A particle in a wavy disc with the harmonic 4

A hard wall follows (0.6ρ cos t, ρ sin t), with ρ = 1 − 0.05 cos 4t. Bound the lowest eigenvalue λ of the continuum −∇² inside.

Bounds, including those on the sums u and v, are rounded outwards (lower ones down, upper ones up). Percentages come from the printed bounds.

The area is 0.60075π, so Faber–Krahn gives λ ≥ 9.626. In polar coordinates, these two sums solve −∇²ψ = k²ψ exactly, for k = 3.3 and 3.34:

u = J₀(3.3r) − 0.83 J₂(3.3r) cos 2θ − 0.56 J₄(3.3r) cos 4θ − 0.44 J₆(3.3r) cos 6θ
v = J₀(3.34r) − 0.8 J₂(3.34r) cos 2θ − 0.57 J₄(3.34r) cos 4θ − 0.52 J₆(3.34r) cos 6θ

Along the part of the wall that symmetry doesn't repeat, with each term rounded to four decimals and left out if that gives zero:

t | r, θ | u on the wall | v on the wall
0° | 0.570, 0.0° | 0.2929 − 0.2701 − 0.0153 − 0.0004 = 0.0071 | 0.2796 − 0.2647 − 0.0162 − 0.0005 = −0.0018
7.5° | 0.583, 12.4° | 0.2686 − 0.2527 − 0.0107 − 0.0001 = 0.0051 | 0.2551 − 0.2474 − 0.0114 − 0.0001 = −0.0038
15° | 0.619, 24.1° | 0.1996 − 0.2006 + 0.0022 + 0.0005 = 0.0017 | 0.1854 − 0.1963 + 0.0024 + 0.0006 = −0.0079
22.5° | 0.674, 34.6° | 0.0977 − 0.1175 + 0.0207 + 0.0009 = 0.0018 | 0.0829 − 0.1148 + 0.0220 + 0.0011 = −0.0088
30° | 0.739, 43.9° | −0.0177 − 0.0140 + 0.0379 + 0.0002 = 0.0064 | −0.0327 − 0.0136 + 0.0402 + 0.0002 = −0.0059
37.5° | 0.806, 52.0° | −0.1248 + 0.0932 + 0.0448 − 0.0017 = 0.0115 | −0.1393 + 0.0905 + 0.0474 − 0.0022 = −0.0036
45° | 0.866, 59.0° | −0.2080 + 0.1879 + 0.0355 − 0.0038 = 0.0116 | −0.2213 + 0.1818 + 0.0375 − 0.0048 = −0.0068
52.5° | 0.911, 65.3° | −0.2624 + 0.2624 + 0.0115 − 0.0043 = 0.0072 | −0.2744 + 0.2531 + 0.0121 − 0.0054 = −0.0146
60° | 0.939, 70.9° | −0.2921 + 0.3171 − 0.0191 − 0.0025 = 0.0034 | −0.3031 + 0.3052 − 0.0202 − 0.0031 = −0.0212
67.5° | 0.952, 76.0° | −0.3042 + 0.3560 − 0.0476 + 0.0007 = 0.0049 | −0.3148 + 0.3424 − 0.0502 + 0.0009 = −0.0217
75° | 0.954, 80.9° | −0.3060 + 0.3825 − 0.0685 + 0.0037 = 0.0117 | −0.3165 + 0.3677 − 0.0722 + 0.0047 = −0.0163
82.5° | 0.951, 85.5° | −0.3037 + 0.3979 − 0.0805 + 0.0057 = 0.0194 | −0.3143 + 0.3827 − 0.0848 + 0.0072 = −0.0092
90° | 0.950, 90.0° | −0.3024 + 0.4030 − 0.0843 + 0.0063 = 0.0226 | −0.3130 + 0.3876 − 0.0888 + 0.0080 = −0.0062

A fine grid with a bound on the second derivative proves u ≥ 0.0010 and v ≤ −0.0017 on the whole wall. As v(0) = 1, a nodal domain of v lies inside, so λ ≤ 3.34² = 11.1556. If u were negative somewhere inside, that nodal domain would have the level 3.3², and so by Faber–Krahn an area of at least 0.5310π. For r ≤ 0.3, |Jₘ(x)| ≤ (x/2)ᵐ/m! gives u ≥ J₀(0.99) − 0.104 > 0. The remaining area 0.51075π is too small. So u is positive, and by Barta λ ≥ 3.3² = 10.89. Linear programs for the coefficients, which must leave a margin for the gaps in the grid, give:

highest order | lower | upper | gap/upper | time
0 | 6.3 | 17.9 | 65% | 0.2 s
2 | 10.3 | 11.9 | 13% | 0.3 s
4 | 10.91 | 11.11 | 1.8% | 0.4 s
8 | 10.994 | 11.026 | 0.29% | 0.4 s
14 | 11.0063 | 11.0133 | 0.064% | 0.7 s
22 | 11.0088 | 11.0108 | 0.018% | 1.0 s

The best lower bound, 11.0088, beats Faber–Krahn by 14%.